Casimir bounds for a Heisenberg magnet in a field on an open ladder of three rungs

Site i has spin sᵢ and spin vector Sᵢ (ħ = 1). Enclose the lowest eigenvalue E₀ of
  (a) H = S₁·S₂ + S₁·S₃ + S₂·S₄ + 2S₃·S₄ + S₃·S₅ + S₄·S₆ + S₅·S₆ − Σᵢ Sᵢᶻ, with all spins 1/2
  (b) H = 3S₁·S₂ + S₁·S₃ + S₂·S₄ + 4S₃·S₄ + S₃·S₅ + S₄·S₆ + 3S₅·S₆ − 7Σᵢ Sᵢᶻ, with spin 5/2 on sites 1, 2, 5 and 6; 1/2 on sites 3 and 4

Bounds are rounded outwards (lower ones down, upper ones up). Percentages come from the rounded numbers as printed.

(a) Giving each term its own lowest eigenvalue, E₀ ≥ −9. Larger blocks can do better, and the addition of angular momenta solves some of them.

If the spins of two groups of sites add up to p ≥ q, the scalar product of their spin vectors is at least −q(p + 1). Two groups of sites whose spins add up to p and q have, at total spin S, a scalar product of at least [S(S+1) − p(p+1) − q(q+1)]/2. When a block's field μ equals one of its allowed values of S, S(S+1)/2 − μS is least there. Allowing single bonds to take shares of the field, write H as the sum of the left sides in
  S₁·S₂ ≥ −(1/2)·(3/2) = −3/4
  S₁·S₃ − (S₁ + S₃)ᶻ ≥ (2 − 2·(3/4))/2 − 1 = −3/4
  S₂·S₄ − (S₂ + S₄)ᶻ ≥ −3/4
  2S₃·S₄ ≥ −2·(1/2)·(3/2) = −3/2
  S₃·S₅ ≥ −3/4
  S₄·S₆ ≥ −3/4
  S₅·S₆ − (S₅ + S₆)ᶻ ≥ −3/4
So E₀ ≥ −6.

Allowing stars (a site with some of its neighbours), write H as the sum of the left sides in
  (4/5)[S₁·S₂ − (S₁ + S₂)ᶻ] ≥ (4/5)[(2 − 2·(3/4))/2 − 1] = −3/5
  (1/5)[S₁·S₃ − (S₁ + S₃)ᶻ] ≥ (1/5)[(2 − 2·(3/4))/2 − 1] = −3/20
  (1/5)[S₂·S₄ − (S₂ + S₄)ᶻ] ≥ −3/20
  (3/5)[S₃·S₄ − (S₃ + S₄)ᶻ] ≥ (3/5)[(2 − 2·(3/4))/2 − 1] = −9/20
  (1/5)[S₃·S₅ − (S₃ + S₅)ᶻ] ≥ −3/20
  (1/5)[S₄·S₆ − (S₄ + S₆)ᶻ] ≥ −3/20
  (4/5)[S₅·S₆ − (S₅ + S₆)ᶻ] ≥ −3/5
  (1/5)S₂·(S₁ + S₄) ≥ −(1/5)·(1/2)·2 = −1/5
  (4/5)S₃·(S₁ + S₄ + S₅) ≥ −(4/5)·(1/2)·(5/2) = −1
  (3/5)S₄·(S₂ + S₃ + S₆) ≥ −(3/5)·(1/2)·(5/2) = −3/4
  (1/5)S₆·(S₄ + S₅) ≥ −1/5
The shared terms add up: 4/5 + 1/5 = 1 for S₁·S₂, S₅·S₆; −4/5 − 1/5 = −1 for S₁ᶻ, S₂ᶻ; 1/5 + 4/5 = 1 for S₁·S₃, S₃·S₅; −1/5 − 3/5 − 1/5 = −1 for S₃ᶻ, S₄ᶻ; 1/5 + 1/5 + 3/5 = 1 for S₂·S₄; 3/5 + 4/5 + 3/5 = 2 for S₃·S₄; −1/5 − 4/5 = −1 for S₅ᶻ, S₆ᶻ; 1/5 + 3/5 + 1/5 = 1 for S₄·S₆. So E₀ ≥ −22/5 = −4.4.

Allowing bipartite blocks (two groups with every bond between them), write H as the sum of the left sides in
  (1/2)[S₁·S₂ − (S₁ + S₂)ᶻ] ≥ (1/2)[(2 − 2·(3/4))/2 − 1] = −3/8
  (1/2)[S₅·S₆ − (S₅ + S₆)ᶻ] ≥ −3/8
  (1/2)S₃·(S₁ + S₄ + S₅) ≥ −(1/2)·(1/2)·(5/2) = −5/8
  (1/2)S₄·(S₂ + S₃ + S₆) ≥ −5/8
  (1/2)[(S₁ + S₄)·(S₂ + S₃) − (S₁ + S₂ + S₃ + S₄)ᶻ] ≥ (1/2)[(2 − 2·2)/2 − 1] = −1
  (1/2)[(S₃ + S₆)·(S₄ + S₅) − (S₃ + S₄ + S₅ + S₆)ᶻ] ≥ −1
Here 1/2 + 1/2 = 1 for S₁·S₂, S₅·S₆, S₁·S₃, S₃·S₅, S₂·S₄, S₄·S₆; −1/2 − 1/2 = −1 for S₁ᶻ, S₂ᶻ, S₅ᶻ, S₆ᶻ, S₄ᶻ, S₃ᶻ; 1/2 + 1/2 + 1/2 + 1/2 = 2 for S₃·S₄. So E₀ ≥ −4.

For an upper bound, take the state with
  S₂ + S₃ + S₆ (spin 3/2) and S₁ + S₄ + S₅ (spin 3/2) coupled to spin 1 up, with scalar product −11/4 and ⟨S₁ᶻ⟩ = ⟨S₂ᶻ⟩ = ⟨S₃ᶻ⟩ = ⟨S₄ᶻ⟩ = ⟨S₅ᶻ⟩ = ⟨S₆ᶻ⟩ = 1/6
In a group of sites at its largest spin p, Sᵢ acts as sᵢ/p times the group's spin, and an inner bond gives sᵢsⱼ. The moments follow from a rule: if spins p and q are coupled to total spin S with Sᶻ = S, the first has the mean z component [S(S+1) + p(p+1) − q(q+1)]/(2S + 2). This gives ⟨H⟩ = −11/36 − 11/36 − 11/36 + 2·(−11/36) − 11/36 − 11/36 − 11/36 − 1 = −31/9 ≤ −3.4444.

Hence −4 ≤ E₀ ≤ −3.4444, a gap of 16% of the trial energy's depth below the spectrum's mean (at 0). Numerically (uncertified) E₀ ≈ −3.7132, so the lower bound has 52% of the slack.

(b) Term by term, E₀ ≥ −279/2.

Allowing single bonds to take shares of the field, write H as the sum of the left sides in
  3(−S₃ᶻ) ≥ −3/2
  3(−S₄ᶻ) ≥ −3/2
  2[S₁·S₂ − 2(S₁ + S₂)ᶻ] ≥ 2[(6 − 2·(35/4))/2 − 4] = −39/2
  S₁·S₂ − 3(S₁ + S₂)ᶻ ≥ (12 − 2·(35/4))/2 − 9 = −47/4
  S₁·S₃ ≥ −(1/2)·(7/2) = −7/4
  S₂·S₄ ≥ −7/4
  4[S₃·S₄ − (S₃ + S₄)ᶻ] ≥ 4[(2 − 2·(3/4))/2 − 1] = −3
  S₃·S₅ ≥ −7/4
  S₄·S₆ ≥ −7/4
  2[S₅·S₆ − 2(S₅ + S₆)ᶻ] ≥ −39/2
  S₅·S₆ − 3(S₅ + S₆)ᶻ ≥ −47/4
Here −3 − 4 = −7 for S₃ᶻ, S₄ᶻ; 2 + 1 = 3 for S₁·S₂, S₅·S₆; −2·2 − 1·3 = −7 for S₁ᶻ, S₂ᶻ, S₅ᶻ, S₆ᶻ. So E₀ ≥ −151/2 = −75.5.

Allowing stars, write H as the sum of the left sides in
  (9/7)[S₁·S₂ − 2(S₁ + S₂)ᶻ] ≥ (9/7)[(6 − 2·(35/4))/2 − 4] = −351/28
  (2/7)[S₁·S₂ − 3(S₁ + S₂)ᶻ] ≥ (2/7)[(12 − 2·(35/4))/2 − 9] = −47/14
  (24/7)[S₃·S₄ − (S₃ + S₄)ᶻ] ≥ (24/7)[(2 − 2·(3/4))/2 − 1] = −18/7
  (9/7)[S₅·S₆ − 2(S₅ + S₆)ᶻ] ≥ −351/28
  (2/7)[S₅·S₆ − 3(S₅ + S₆)ᶻ] ≥ −47/14
  (5/7)[S₁·(S₂ + S₃) − (5/2)(S₁ + S₂ + S₃)ᶻ] ≥ (5/7)[(35/4 − 35/4 − 12)/2 − 25/4] = −35/4
  (5/7)[S₂·(S₁ + S₄) − (5/2)(S₁ + S₂ + S₄)ᶻ] ≥ −35/4
  (2/7)S₃·(S₁ + S₄ + S₅) ≥ −(2/7)·(1/2)·(13/2) = −13/14
  (2/7)S₄·(S₂ + S₃ + S₆) ≥ −13/14
  (5/7)[S₅·(S₃ + S₆) − (5/2)(S₃ + S₅ + S₆)ᶻ] ≥ −35/4
  (5/7)[S₆·(S₄ + S₅) − (5/2)(S₄ + S₅ + S₆)ᶻ] ≥ −35/4
Here 9/7 + 2/7 + 5/7 + 5/7 = 3 for S₁·S₂, S₅·S₆; −(9/7)·2 − (2/7)·3 − (5/7)·(5/2) − (5/7)·(5/2) = −7 for S₁ᶻ, S₂ᶻ, S₅ᶻ, S₆ᶻ; 24/7 + 2/7 + 2/7 = 4 for S₃·S₄; −24/7 − (5/7)·(5/2) − (5/7)·(5/2) = −7 for S₃ᶻ, S₄ᶻ; 5/7 + 2/7 = 1 for S₁·S₃, S₂·S₄; 2/7 + 5/7 = 1 for S₃·S₅, S₄·S₆. So E₀ ≥ −997/14 ≥ −71.2143.

Allowing bipartite blocks, write H as the sum of the left sides in
  2[S₁·S₂ − 2(S₁ + S₂)ᶻ] ≥ −39/2
  S₃·S₄ ≥ −3/4
  S₃·S₄ − (S₃ + S₄)ᶻ ≥ −3/4
  2[S₅·S₆ − 2(S₅ + S₆)ᶻ] ≥ −39/2
  (S₁ + S₄)·(S₂ + S₃) − 3(S₁ + S₂ + S₃ + S₄)ᶻ ≥ (12 − 2·12)/2 − 9 = −15
  (S₃ + S₆)·(S₄ + S₅) − 3(S₃ + S₄ + S₅ + S₆)ᶻ ≥ −15
Here 2 + 1 = 3 for S₁·S₂, S₅·S₆; −2·2 − 1·3 = −7 for S₁ᶻ, S₂ᶻ, S₅ᶻ, S₆ᶻ; 1 + 1 + 1 + 1 = 4 for S₃·S₄; −1 − 1·3 − 1·3 = −7 for S₃ᶻ, S₄ᶻ. So E₀ ≥ −141/2 = −70.5.

For an upper bound, take the state with
  S₁ + S₄ (spin 3) and S₂ + S₃ (spin 3) coupled to spin 2 up, with scalar product −9 and ⟨S₁ᶻ⟩ = ⟨S₂ᶻ⟩ = 5/6, ⟨S₃ᶻ⟩ = ⟨S₄ᶻ⟩ = 1/6
  S₆ and S₅ coupled to spin 2 up, with scalar product −23/4 and ⟨S₅ᶻ⟩ = ⟨S₆ᶻ⟩ = 1
A bond between separate factors of the state gives ⟨Sᵢᶻ⟩⟨Sⱼᶻ⟩. This gives ⟨H⟩ = 3·(−25/4) − 5/4 − 5/4 + 4·(−1/4) + 1/6 + 1/6 + 3·(−23/4) − 7·4 = −403/6 ≤ −67.1666.

Hence −70.5 ≤ E₀ ≤ −67.1666, a gap of 5.0% of the trial energy's depth below the spectrum's mean (at 0). Numerically E₀ ≈ −68.9524, so the upper bound has 54% of the slack.